Sturmian bounds for H₈⁷⁺ as an octagon

Nuclei 1–8, each of charge 1, are fixed in order around a regular octagon of side 1.5 about the origin of the xy plane, with 1 on the x axis. An electron in ℝ³, at distances r₁, …, r₈ from them, has H = −½Δ − 1/r₁ − … − 1/r₈ in atomic units. We enclose its ground energy E.

Bounds are rounded outwards (lower ones down, upper ones up). Gaps come from the printed bounds.

The point group D₈h makes all 8 sites equivalent. The table gives the distances Rᵢⱼ, the potential of the other charges Zⱼ, and ⟨H⟩ (rounded up) in each nucleus's own 1s orbital. Distances, overlaps and matrices are shown rounded, but used unrounded.
site | to 1 | to 2 | to 3 | to 4 | to 5 | to 6 | to 7 | to 8 | Σ Zⱼ/Rᵢⱼ | 1s energy
1 | 0 | 1.5 | 2.77 | 3.62 | 3.92 | 3.62 | 2.77 | 1.5 | 2.86 | −3.18
Site 1 gives E ≤ −3.18, and merging all 8 units of charge gives E ≥ −32.

In the inner product of −½Δ + k²/2, k/rᵢ = Σₙ Pᵢₙ/n, where Pᵢₙ projects on the n² Sturmians of shell n about site i (hydrogen orbitals, all with exponent k). So H ≥ −k²/2 exactly when K = Σ ZᵢPᵢₙ/n is at most k (Birman–Schwinger). Past shell N, replacing 1/n by 1/(N+1) raises K and gives a lower bound on E, while replacing it by 0 gives an upper bound. As Σₙ Pᵢₙ = 1, either leaves a finite matrix.

For N = 1, K ≤ 4 + ½Σ ZᵢPᵢ₁, and that sum's nonzero eigenvalues are those of Mᵢⱼ = S(Rᵢⱼ)Zⱼ, with the overlap S(R) = (1+kR)e^(−kR). For a positive v, the top one lies between the least and greatest (Mv)ᵢ/vᵢ (Collatz–Wielandt). At k = 4.6, S(1.5) = 0.0080 and the rest are under 0.0005. Each row sums to 1 + 2×0.0080 + …, which unrounded is at most 1.017. So K ≤ 4 + 1.017/2 ≤ 4.6, and E ≥ −10.58.
For the upper bound, K ≥ Σ ZᵢPᵢ₁. At k = 1.67, S(1.5) = 0.286, S(2.77) = 0.055, S(3.62) = 0.017 and S(3.92) = 0.011. Each row sums to 1 + 2×0.286 + 2×0.055 + 2×0.017 + 0.011, which unrounded is at least 1.726. So K reaches 1.726 ≥ 1.67, and E ≤ −1.39445.

For N = 2, K ≤ 8/3 + Σ Zᵢ(2Pᵢ₁/3 + Pᵢ₂/6). The ground state is positive, hence symmetric, which leaves 3 functions: the 1s, the 2s and the 2p that points away from the centroid, each summed over equivalent sites and divided by the root of their number. With w = kR, overlaps along a bond are e^(−w) times −2w²/3 (1s, 2s), 1+w−2w²/3+w³/3 (2s, 2s), 2w(1+w)/3 (1s, facing 2p), w(1+w−w²)/3 (2s, facing 2p), 1+w−w³/3 (parallel 2pσ) and 1+w+w²/3 (2pπ). At k = 3.45, let G be the Gram matrix, and d be 3.45 − 8/3 divided by 2Zᵢ/3 or Zᵢ/6. Then G ≤ diag(d) proves K ≤ k.
G | 1s | 2s | 2p | d
1s | 1.071 | −0.211 | −0.100 | 1.175
2s | −0.211 | 1.430 | 0.185 | 4.7
2p | −0.100 | 0.185 | 1.240 | 4.7
diag(d) − G has the positive pivots 0.104, 2.84 and 3.31, so E ≥ −5.95125.

More shells, with k tuned, give these bounds in interval arithmetic. Only functions invariant under D₈h are needed, as the ground state is positive.
N | functions | tail 8/(N+1) | lower | upper | gap/(−E) | time
1 | 1 | 4 | −10.2 | −1.4 | 235% | 30 ms
2 | 3 | 8/3 | −5.78 | −2.09 | 98% | 40 ms
3 | 7 | 2 | −4.41 | −2.72 | 45% | 30 ms
4 | 13 | 8/5 | −3.97 | −3.23 | 20% | 30 ms
6 | 34 | 8/7 | −3.79 | −3.66 | 3.5% | 40 ms
8 | 70 | 8/9 | −3.765 | −3.729 | 0.96% | 50 ms
12 | 203 | 8/13 | −3.7562 | −3.7472 | 0.24% | 0.2 s
16 | 444 | 8/17 | −3.7544 | −3.7502 | 0.11% | 0.8 s
20 | 825 | 8/21 | −3.7537 | −3.7515 | 0.059% | 2.6 s
From N = 12 to 20 the gap falls like N^−2.8. The upper bound passes site 1's −3.18 by N = 4. An uncertified Ritz calculation in 380 Gaussians gives −3.7528.

A cut only misprices the weight beyond it. Here, uncertified, are the N = 20 trial state's weights ⟨Pᵢₙ⟩ in percent, the Gaussians' ⟨1/rᵢ⟩ = −∂E/∂Zᵢ, and the same derivative of the N = 2 lower bound.
site | n=1 | 2 | 3 | 4 | 5 | 6 | n>6 | ⟨1/rᵢ⟩ | at N=2
1 | 8.8 | 15.2 | 19.8 | 20.2 | 16.7 | 10.9 | 8.4 | 0.546 | 1.32
So ⟨−½Δ⟩ ≈ −3.753 + 8×0.546 ≈ 0.62.

Multiplying every length by t, at N = 20, with the nuclear repulsion U ≥ 11.44/t:
t | E | gap/(−E) | E + U at least
0.25 | [−10.95245, −10.95157] | 0.0080% | 34.8
0.5 | [−6.5902, −6.5889] | 0.020% | 16.2
0.75 | [−4.7633, −4.7616] | 0.036% | 10.4
1 | [−3.7537, −3.7515] | 0.059% | 7.68
1.25 | [−3.1125, −3.1096] | 0.093% | 6.03
1.5 | [−2.6698, −2.6659] | 0.15% | 4.95
2 | [−2.1008, −2.0941] | 0.32% | 3.61
E rises with t (Lieb–Simon), so each row's lower bound holds out to the next, starting from −32 at t = 0. That keeps E + U above hydrogen's −0.5 for all t ≤ 2.